Which operators carry a lower bound: 4 electrons in 4 orbitals of CuB at 2.10 Å

CuB, with its nuclei 2.10 Å apart along z. We keep 4 electrons in 4 atom-centred combinations of RHF/def2-TZVP orbitals, and freeze the other 30. They are 1 = s(Cu), 2 = sp(B→Cu), 3 = s(B), 4 = p(B).

Let a_p and b_p remove an up and a down electron from orbital p, and E_pq = a_p†a_q + b_p†b_q. Then H = Σ h_pq E_pq + ½ Σ (pq|rs) (E_pq E_rs − δ_qr E_ps) is defined by these rounded integrals, with h_pq = h_qp and (pq|rs) = (qp|rs) = (rs|pq). Any others are set to zero. That can drop small repulsion integrals. With that and the rounding, this H is only a model of the active space. Energies are in millihartree.
h11 = −859, h22 = −1463, h33 = −1493, h44 = −1353, h12 = −136, h13 = −105, h23 = −135
(11|11) = 304, (11|22) = 247, (11|33) = 187, (11|44) = 208, (22|22) = 535, (22|33) = 406, (22|44) = 437, (33|33) = 475, (33|44) = 438, (44|44) = 477
(12|12) = 11, (13|13) = 6, (14|14) = 3, (23|23) = 52, (24|24) = 34, (34|34) = 84
(11|12) = 10, (11|13) = −13, (11|23) = 29, (22|12) = 15, (22|13) = 16, (22|23) = 56, (33|12) = −7, (33|13) = 30, (33|23) = −29, (44|12) = 2, (44|13) = 21, (44|23) = 19
(12|23) = 10, (13|23) = −9, (14|24) = 2, (14|34) = 7, (24|34) = 24

E₀ is the lowest energy of this finite-basis H for 4 electrons with total spin 0. ⟨H⟩ is linear in the moments γ_pq = ⟨E_pq⟩ and Γ(pq|rs) = ⟨E_pq E_rs⟩ − δ_qr γ_ps, the spin-free one- and two-electron reduced density matrices (RDMs). As H is real, we can take the state to be real, with γ_pq = γ_qp and Γ(pq|rs) = Γ(rs|pq) = Γ(qp|sr). Minimizing ⟨H⟩ over all values of the moments that meet a chosen set of necessary conditions is a semidefinite program, and gives a lower bound (the variational 2-RDM method, or bootstrap).

Our operators are the excitations E_pq, the triplet excitations M_pq = √6 b_p†a_q, the singlet pairs S_pq = b_q a_p + b_p a_q, the triplet pairs T_pq = √6 a_q a_p, the hole pairs S† and T†, and c_p = √2 a_p and c†. The square roots only clear fractions. Averaging a state over all directions of its spin leaves γ and Γ unchanged, so we always do so, for trial states too. Then γ and Γ determine the averages of our operators' products, through ⟨a_p†a_q⟩ = γ_pq/2, ⟨a_p†b_r†b_s a_q⟩ = [2Γ(pq|rs) + Γ(ps|rq)]/6 and ⟨a_p†a_r†a_s a_q⟩ = [Γ(pq|rs) − Γ(ps|rq)]/6, and the same with a and b exchanged.

The N-representability conditions that we impose are:
- Sum rules, two for the number of electrons and one for the total spin: Σ γ_pp = 4, Σ_r Γ(pq|rr) = 3γ_pq and Σ_r Γ(pr|rq) = 0.
- The square O†O has ⟨O†O⟩ ≥ 0 for every real combination O of the operators in a chosen basis, so that their moment matrix ⟨A†B⟩ is positive semidefinite. It has a block for each type of operator, and the constant 1 counts as type E. Complete blocks give the P (S, T), Q (S†, T†) and G (E, M) conditions.

For a cubic operator O, the three-body terms cancel in the anticommutator {O†, O} = O†O + OO†, which we take as its square. So ⟨{O†, O}⟩ ≥ 0 is one more condition on the same moments (Erdahl). Cubic operators in the basis get blocks of their own, with entries ⟨{A†, B}⟩. The blocks Ec and Ma hold the products E_pq c_r (spin 1/2) and M_pq a_r (spin 3/2), and if complete they give the T2 condition. Sc and Ta hold S_pq c_r (spin 1/2) and T_pq a_r (spin 3/2), and give T1. Not all are independent, as S_pq c_r + S_qr c_p + S_rp c_q = 0.

This H is small enough to diagonalize, so we do that first. To make a trial state, we take the main kets of the exact lowest state, and optimize and round their amplitudes. This trial state, which we don't normalize, gives an upper bound. In its kets, pq creates the singlet pair a_p†b_q† + a_q†b_p†, and pp creates a_p†b_p†.
ψ = 200|12 33⟩ + 181|22 33⟩ + 108|11 33⟩ − 38|12 44⟩ − 32|22 44⟩ − 20|11 44⟩ − 19|13 22⟩ − 17|11 22⟩ − 12|33 44⟩ − 9|11 23⟩ + 2|13 44⟩
Its energy is U ≈ −3660.229, and its correlation energy, counted from the determinant of its most occupied natural orbitals, is 33. The orbitals hold 0.84, 1.17, 1.92 and 0.07 electrons. By the gap we mean U minus the lower bound, and by a gain or loss a rise or fall of the lower bound. We also use E₀ to judge our progress and decide when to stop.

With every linear and quadratic operator in the basis the gap is 1.480, and we keep those throughout. We start with all 116 cubic operators as well. The bound is then −3660.243, and the gap is 0.014. The question is which of our operators the bound needs, if we let the gap grow to a limit of about 0.90. Choices are made before rounding, and ties or very near ties are broken arbitrarily. Gains, losses and computed bounds follow from the rounded gaps, so a very small gain or loss shows as zero. Moments, matrix entries, weights and other diagnostics are each rounded from unrounded values, so they can disagree in the last digits, or show as zero when small. Numbers are computed in floating point unless they are called proved. Proved bounds are rounded outwards, and the windows between them come from the printed numbers, as do percentages. By the minimizer we mean the optimal moments, taken near their analytic centre if they aren't unique.

block | operators | gap without it | gap with no other cubic block
Ec | 64 | 0.073 | 0.016
Ma | 24 | 0.014 | 0.073
Sc | 24 | 0.014 | 0.073
Ta | 4 | 0.014 | 1.480

To make the search smaller, we first try removing each whole block, largest first, and do so unless the total loss would be too great. That removes blocks Ec, Sc and Ta, which leaves a gap of 0.073. We then try removing each operator in turn, and drop M11a2, M33a4, M41a4, M42a4 and M43a4, which add little. That leaves a gap of 0.074. From here we remove one operator at a time. Removing an operator is like adding an infinite ε to its diagonal entry in the moment matrix. As ε grows, the bound falls at the rate Z, the operator's diagonal entry in the certificate's Gram matrix. But Z shrinks as other operators take over, at first over the range r = −Z/(dZ/dε). So Zr is a rough guide to the loss. It is usually too low, and far too low if the others can't take over fully. One extra solve gives Z and r for every operator, from the interior-point solver's Hessian on the central path at a barrier weight of gap/200. The first time, we try every removal by solving again. After that we try the four with the least Zr, five at random, and those that lost least when last tried. We take the one that loses least, and the tables show it with a random sample of the others that we tried.

Next we remove M21a2, which leaves a gap of 0.074.

With 18 operators left, the gap is 0.074. We try 7 removals, and show 5.
operator | Z | r | Zr | loss
M11a4 | 2.2 | 0.00091 | 0.002 | 0.007
M12a4 | 4.3 | 0.0012 | 0.005 | 0.010
M21a4 | 3.6 | 0.0014 | 0.005 | 0.012
M22a4 | 3.6 | 0.0017 | 0.006 | 0.017
M42a3 | 0.21 | 0.019 | 0.004 | 0.004
We remove M42a3, which takes two electrons from sp(B→Cu) and s(B) and puts one into p(B). That makes M12a3 matter more: its loss rises from 0.029 to 0.049.

With 17 operators left, the gap is 0.078. We try 8 removals, and show 6.
operator | Z | r | Zr | loss
M11a4 | 1.1 | 0.00084 | 0.001 | 0.004
M12a4 | 4.6 | 0.0014 | 0.006 | 0.012
M21a4 | 4.2 | 0.0015 | 0.006 | 0.015
M22a4 | 2.7 | 0.0016 | 0.004 | 0.015
M31a2 | 7.8 | 0.0054 | 0.042 | 0.105
M32a4 | 4.7 | 0.026 | 0.12 | 0.227
We remove M11a4, which takes two electrons from s(Cu) and p(B) and puts one into s(Cu). That makes M12a3 matter more: its loss rises from 0.049 to 0.067.

With 16 operators left, the gap is 0.082. We try 9 removals, and show 7.
operator | Z | r | Zr | loss
M11a3 | 6.2 | 0.0025 | 0.016 | 0.065
M12a4 | 4.4 | 0.0025 | 0.011 | 0.012
M21a3 | 11 | 0.0027 | 0.030 | 0.138
M22a4 | 0.74 | 0.019 | 0.014 | 0.029
M31a4 | 2.5 | 0.054 | 0.14 | 0.237
M32a3 | 19 | 0.0020 | 0.038 | 0.077
M41a2 | 2.6 | 0.016 | 0.042 | 0.084
We remove M12a4, which takes two electrons from sp(B→Cu) and p(B) and puts one into s(Cu).

With 15 operators left, the gap is 0.094. We try 9 removals, and show 6.
operator | Z | r | Zr | loss
M11a3 | 7.5 | 0.0052 | 0.039 | 0.083
M12a3 | 5.3 | 0.0029 | 0.015 | 0.133
M13a4 | 43 | 0.030 | 1.3 | 0.365
M21a4 | 0.20 | 0.081 | 0.016 | 0.032
M22a4 | 0.24 | 0.081 | 0.019 | 0.037
M41a3 | 0.084 | 1.6 | 0.13 | 0.192
We remove M21a4, which takes two electrons from s(Cu) and p(B) and puts one into sp(B→Cu).

With 14 operators left, the gap is 0.126. We try 12 removals, and show 6.
operator | Z | r | Zr | loss
M12a3 | 3.9 | 0.0023 | 0.009 | 0.103
M22a3 | 7.8 | 0.0046 | 0.036 | 0.117
M22a4 | 0.0082 | 0.36 | 0.003 | 0.005
M23a4 | 9.1 | 0.0079 | 0.072 | 0.122
M31a2 | 7.5 | 0.0091 | 0.068 | 0.233
M31a3 | 35 | 0.0021 | 0.074 | 0.191
We remove M22a4, which takes two electrons from sp(B→Cu) and p(B) and puts one into sp(B→Cu).

Next we remove M41a2, which leaves a gap of 0.180.

With 12 operators left, the gap is 0.180. We try 8 removals.
operator | Z | r | Zr | loss
M11a3 | 10 | 0.0019 | 0.019 | 0.070
M12a3 | 4.8 | 0.0011 | 0.005 | 0.085
M21a3 | 8.2 | 0.0014 | 0.011 | 0.287
M22a3 | 10 | 0.0023 | 0.023 | 0.088
M23a4 | 11 | 0.027 | 0.30 | 0.244
M31a3 | 27 | 0.0011 | 0.030 | 0.182
M31a4 | 1.8 | 0.26 | 0.47 | 0.286
M41a3 | 0.087 | 1.5 | 0.13 | 0.204
We remove M11a3, which takes two electrons from s(Cu) and s(B) and puts one into s(Cu).
The new minimizer has Γ(12|31) = −0.100 (−0.105 in ψ; coefficient 0 in ⟨H⟩) and γ23 = 0.0423 (0.0447 in ψ; coefficient −270 in ⟨H⟩, counting every term with this moment). For A = M22a3, B = M32a3 and C = M11a3,
⟨{A†, A}⟩ = 3γ22 − 3Γ(22|22) − Γ(22|33) − 2Γ(23|32) = 1.920
⟨{A†, B}⟩ = 3γ23 − 3Γ(22|23) − 3Γ(23|33) = −0.1732, ⟨{B†, B}⟩ = 3γ33 − Γ(22|33) − 2Γ(23|32) − 3Γ(33|33) = 0.018
⟨{A†, C}⟩ = −Γ(11|22) − 2Γ(12|21) = −1.9199, ⟨{B†, C}⟩ = −Γ(11|23) − 2Γ(12|31) = 0.1673, ⟨{C†, C}⟩ = 3γ11 − 3Γ(11|11) − Γ(11|33) − 2Γ(13|31) = 1.920
So O = A + B + 0.9C has ⟨{O†, O}⟩ = −0.0079, against 0.00020 in ψ.

With 11 operators left, the gap is 0.250. We try 9 removals, and show 8.
operator | Z | r | Zr | loss
M12a3 | 6.4 | 0.0081 | 0.052 | 0.163
M13a4 | 36 | 0.030 | 1.1 | 0.302
M22a3 | 0.34 | 0.014 | 0.005 | 0.024
M23a4 | 8.9 | 0.028 | 0.25 | 0.230
M31a3 | 16 | 0.0049 | 0.078 | 0.322
M31a4 | 1.8 | 0.33 | 0.59 | 0.302
M32a3 | 11 | 0.0044 | 0.048 | 0.151
M32a4 | 3.1 | 0.31 | 1.0 | 0.302
We remove M22a3, which takes two electrons from sp(B→Cu) and s(B) and puts one into sp(B→Cu).
The new minimizer has Γ(13|22) = −0.0655 (−0.0682 in ψ; coefficient 32 in ⟨H⟩). For A = M21a3, B = M12a3, C = M32a3 and D = M22a3,
⟨{A†, A}⟩ = 3γ22 − 2Γ(11|22) + Γ(11|33) − Γ(12|21) − Γ(13|31) − 2Γ(22|33) − Γ(23|32) = 0.5719
⟨{A†, B}⟩ = −3Γ(12|12) = −0.9237, ⟨{B†, B}⟩ = 3γ11 − 2Γ(11|22) − 2Γ(11|33) − Γ(12|21) − Γ(13|31) + Γ(22|33) − Γ(23|32) = 1.5347
⟨{A†, C}⟩ = −3Γ(12|32) = −0.0890, ⟨{B†, C}⟩ = 3γ13 − Γ(12|23) − 2Γ(13|22) − 3Γ(13|33) = 0.1486, ⟨{C†, C}⟩ = 3γ33 − Γ(22|33) − 2Γ(23|32) − 3Γ(33|33) = 0.0180
⟨{A†, D}⟩ = −3Γ(12|22) + Γ(12|33) − Γ(13|32) = 0.9470, ⟨{B†, D}⟩ = 3γ12 − 3Γ(12|22) − 2Γ(12|33) − Γ(13|32) = −1.6533, ⟨{C†, D}⟩ = 3γ23 − 3Γ(22|23) − 3Γ(23|33) = −0.1723, ⟨{D†, D}⟩ = 3γ22 − 3Γ(22|22) − Γ(22|33) − 2Γ(23|32) = 1.919
So O = A + 0.95B + 0.8C + 0.4D has ⟨{O†, O}⟩ = −0.0052, against 0.00005 in ψ.

With 10 operators left, the gap is 0.274. We try 7 removals.
operator | Z | r | Zr | loss
M12a3 | 3.3 | 0.065 | 0.21 | 0.350
M21a3 | 7.7 | 0.033 | 0.25 | 0.367
M23a4 | 7.8 | 0.028 | 0.22 | 0.242
M31a3 | 14 | 0.0069 | 0.10 | 0.298
M32a3 | 7.9 | 0.010 | 0.079 | 0.145
M32a4 | 2.9 | 0.35 | 1.0 | 0.464
M41a3 | 0.10 | 1.3 | 0.13 | 0.221
We remove M32a3, which takes two electrons from sp(B→Cu) and s(B) and puts one into s(B).
The new minimizer has Γ(13|22) = −0.057 (−0.068 in ψ; coefficient 32 in ⟨H⟩). For A = M32a3, B = M31a2, C = M21a3 and D = M12a3,
⟨{A†, A}⟩ = 3γ33 − Γ(22|33) − 2Γ(23|32) − 3Γ(33|33) = 0.016
⟨{A†, B}⟩ = Γ(12|23) − Γ(13|22) + 3Γ(13|33) = −0.021, ⟨{B†, B}⟩ = 3γ33 + Γ(11|22) − 2Γ(11|33) − Γ(12|21) − Γ(13|31) − 2Γ(22|33) − Γ(23|32) = 0.020
⟨{A†, C}⟩ = −3Γ(12|32) = −0.092, ⟨{B†, C}⟩ = −3Γ(23|23) = 0.063, ⟨{C†, C}⟩ = 3γ22 − 2Γ(11|22) + Γ(11|33) − Γ(12|21) − Γ(13|31) − 2Γ(22|33) − Γ(23|32) = 0.557
⟨{A†, D}⟩ = 3γ13 − Γ(12|23) − 2Γ(13|22) − 3Γ(13|33) = 0.138, ⟨{B†, D}⟩ = 3Γ(13|13) = −0.120, ⟨{C†, D}⟩ = −3Γ(12|12) = −0.915, ⟨{D†, D}⟩ = 3γ11 − 2Γ(11|22) − 2Γ(11|33) − Γ(12|21) − Γ(13|31) + Γ(22|33) − Γ(23|32) = 1.53
So O = A + 0.7B + 0.6C + 0.3D has ⟨{O†, O}⟩ = −0.020, against 0.0027 in ψ.

With 9 operators left, the gap is 0.419. We try 5 removals.
operator | Z | r | Zr | loss
M13a4 | 32 | 0.024 | 0.77 | 0.428
M23a4 | 6.8 | 0.025 | 0.17 | 0.239
M31a2 | 7.4 | 0.021 | 0.16 | 0.258
M31a3 | 14 | 0.0082 | 0.11 | 0.299
M41a3 | 0.11 | 1.1 | 0.12 | 0.202
We remove M41a3, which takes two electrons from s(Cu) and s(B) and puts one into p(B).
The new minimizer has Γ(11|44) = 0.067 (0.057 in ψ) and Γ(12|33) = 1.801 (1.775 in ψ; coefficient −14 in ⟨H⟩). For A = M13a4, B = M32a4, C = M31a4 and D = M41a3,
⟨{A†, A}⟩ = 3γ11 − 2Γ(11|33) − 2Γ(11|44) − Γ(13|31) − Γ(14|41) + Γ(33|44) − Γ(34|43) = 0.0213
⟨{A†, B}⟩ = −3Γ(13|23) = −0.1801, ⟨{B†, B}⟩ = 3γ33 − 2Γ(22|33) + Γ(22|44) − Γ(23|32) − Γ(24|42) − 2Γ(33|44) − Γ(34|43) = 2.478
⟨{A†, C}⟩ = −3Γ(13|13) = 0.1392, ⟨{B†, C}⟩ = −2Γ(12|33) + Γ(12|44) − Γ(13|32) − Γ(14|42) = −2.657, ⟨{C†, C}⟩ = 3γ33 − 2Γ(11|33) + Γ(11|44) − Γ(13|31) − Γ(14|41) − 2Γ(33|44) − Γ(34|43) = 3.463
⟨{A†, D}⟩ = 3Γ(14|14) = −0.011, ⟨{B†, D}⟩ = 0, ⟨{C†, D}⟩ = −3Γ(34|34) = 1.051, ⟨{D†, D}⟩ = 3γ44 + Γ(11|33) − 2Γ(11|44) − Γ(13|31) − Γ(14|41) − 2Γ(33|44) − Γ(34|43) = 2.48
So O = A + 0.36B + 0.27C − 0.1D has ⟨{O†, O}⟩ = −0.0059, against 0.014 in ψ.

With 8 operators left, the gap is 0.621. We try 7 removals.
operator | Z | r | Zr | loss
M12a3 | 3.2 | 0.085 | 0.27 | 0.391
M13a4 | 24 | 0.012 | 0.29 | 0.226
M21a3 | 5.4 | 0.028 | 0.15 | 0.285
M23a4 | 4.8 | 0.022 | 0.11 | 0.161
M31a2 | 10 | 0.024 | 0.24 | 0.319
M31a3 | 13 | 0.0089 | 0.12 | 0.303
M31a4 | 0.62 | 0.46 | 0.29 | 0.226
We remove M23a4, which takes two electrons from s(B) and p(B) and puts one into sp(B→Cu).
The new minimizer has Γ(12|33) = 1.800 (1.775 in ψ; coefficient −14 in ⟨H⟩) and Γ(14|42) = −0.015 (−0.030 in ψ; coefficient 4 in ⟨H⟩). For A = M13a4, B = M23a4, C = M32a4 and D = M31a4,
⟨{A†, A}⟩ = 3γ11 − 2Γ(11|33) − 2Γ(11|44) − Γ(13|31) − Γ(14|41) + Γ(33|44) − Γ(34|43) = 0.0223
⟨{A†, B}⟩ = 3γ12 − 2Γ(12|33) − 2Γ(12|44) − Γ(13|32) − Γ(14|42) = −0.0071, ⟨{B†, B}⟩ = 3γ22 − 2Γ(22|33) − 2Γ(22|44) − Γ(23|32) − Γ(24|42) + Γ(33|44) − Γ(34|43) = 0.035
⟨{A†, C}⟩ = −3Γ(13|23) = −0.187, ⟨{B†, C}⟩ = −3Γ(23|23) = 0.069, ⟨{C†, C}⟩ = 3γ33 − 2Γ(22|33) + Γ(22|44) − Γ(23|32) − Γ(24|42) − 2Γ(33|44) − Γ(34|43) = 2.475
⟨{A†, D}⟩ = −3Γ(13|13) = 0.131, ⟨{B†, D}⟩ = −3Γ(13|23) = −0.187, ⟨{C†, D}⟩ = −2Γ(12|33) + Γ(12|44) − Γ(13|32) − Γ(14|42) = −2.658, ⟨{D†, D}⟩ = 3γ33 − 2Γ(11|33) + Γ(11|44) − Γ(13|31) − Γ(14|41) − 2Γ(33|44) − Γ(34|43) = 3.47
So O = A + 0.7B + 0.3C + 0.2D has ⟨{O†, O}⟩ = −0.011, against 0.0080 in ψ.

With 7 operators left, the gap is 0.782. We try 6 removals.
operator | Z | r | Zr | loss
M13a4 | 16 | 0.0077 | 0.12 | 0.065
M21a3 | 5.9 | 0.029 | 0.17 | 0.403
M31a2 | 14 | 0.038 | 0.53 | 0.494
M31a3 | 15 | 0.0083 | 0.12 | 0.415
M31a4 | 0.22 | 0.26 | 0.057 | 0.065
M32a4 | 0.66 | 0.13 | 0.086 | 0.065
We remove M13a4, which takes two electrons from s(B) and p(B) and puts one into s(Cu).
The new minimizer has Γ(11|44) = 0.072 (0.057 in ψ). For A = M13a4, B = M32a4 and C = M31a4,
⟨{A†, A}⟩ = 3γ11 − 2Γ(11|33) − 2Γ(11|44) − Γ(13|31) − Γ(14|41) + Γ(33|44) − Γ(34|43) = 0.0172
⟨{A†, B}⟩ = −3Γ(13|23) = −0.199, ⟨{B†, B}⟩ = 3γ33 − 2Γ(22|33) + Γ(22|44) − Γ(23|32) − Γ(24|42) − 2Γ(33|44) − Γ(34|43) = 2.48
⟨{A†, C}⟩ = −3Γ(13|13) = 0.139, ⟨{B†, C}⟩ = −2Γ(12|33) + Γ(12|44) − Γ(13|32) − Γ(14|42) = −2.67, ⟨{C†, C}⟩ = 3γ33 − 2Γ(11|33) + Γ(11|44) − Γ(13|31) − Γ(14|41) − 2Γ(33|44) − Γ(34|43) = 3.47
So O = A + 0.2B + 0.1C has ⟨{O†, O}⟩ = −0.0075, against 0.010 in ψ.

Next we remove these, with the gap after each: M31a4 → 0.847; M32a4 → 0.847.

We stop at four operators, the fewest that we set out to keep. The cheapest further removal, of M21a3, would leave a gap of 1.272. We end with these 4 cubic operators, for which the bound is −3661.076 and the gap is 0.847:
Block Ma: M12a3, M21a3, M31a2, M31a3

Losses don't add. Two operators that can stand in for each other lose more together than the sum, and two that need each other lose less. We try all 6 pairs that share an orbital or a block:
A | B | without A | without B | without both
M12a3 | M21a3 | 0.579 | 0.425 | 0.630
M12a3 | M31a2 | 0.579 | 0.614 | 0.633
M12a3 | M31a3 | 0.579 | 0.500 | 0.633
M21a3 | M31a2 | 0.425 | 0.614 | 0.633
M21a3 | M31a3 | 0.425 | 0.500 | 0.629
M31a2 | M31a3 | 0.614 | 0.500 | 0.632

For comparison, a greedy search upwards from no cubic operators picks these, with the gap after each: S11c4, S22c4, S33c4 and S34c2 → 0.678.

The dual solution is a certificate: it writes ⟨H⟩ as the bound plus nonnegative terms, such as weighted squares. A term's slack is its value in ψ, so the slacks add up to the gap and show where the bound, or ψ, falls short. In a tight certificate, an operator's square can therefore have a large weight only if the operator nearly annihilates ψ. A certificate's split into squares isn't unique, so squares that we quote in different places can come from different splits.

The sum-of-squares certificate for the conditions that we chose, rounded to rational numbers and verified in exact arithmetic, proves E₀ ≥ −3661.076. These are some of its main squares:
weight | operator | slack
93 | S33† + 0.45 S23† + 0.33 S22† + 0.31 S13† + … | 0.12
56 | S11 − 0.54 S12 − 0.31 S13 + 0.19 S23 + … | 0.15
43 | S12† + 0.88 S11† + 0.41 S22† − 0.05 S13† + … | 0.11
11 | M22 + 0.51 M11 + 0.5 M12 − 0.22 M23 + … | 0.01
17 | M31a2 + 0.89 M31a3 + 0.56 M21a3 + 0.45 M12a3 | 0.02
1.8 | M31a3 − 0.81 M21a3 − 0.45 M12a3 | 0.02
The operator S12† + 0.8 S11† puts an electron into the bonding combination of sp(B→Cu) and s(Cu), φ2 + 0.8φ1 (where φ_p is orbital p), which already holds 1.94 electrons. So its square averages to only 0.10 in ψ, against 1.3 for S12† alone.
The operator M22 + 0.8 M12 puts an electron into the bonding combination of sp(B→Cu) and s(Cu), φ2 + 0.8φ1, which already holds 1.94 electrons. So its square averages to only 0.17 in ψ, against 1.9 for M22 alone.
To see why M21a3 and M12a3 go together, note that M21a3|11 33⟩ = −M12a3|22 33⟩. These kets have amplitudes 108 and 181 in ψ, so they cancel in M21a3 + 0.6 M12a3. Its square averages to 0.018 in ψ, against 0.59 for M21a3 alone.

With the trial state, we have proved −3661.076 ≤ E₀ ≤ −3660.228, a window of 0.848, or 2.6% of ψ's correlation energy. Our earlier diagonalization gave E₀ ≈ −3660.240, so the lower bound is off by 0.836 and the upper by 0.012.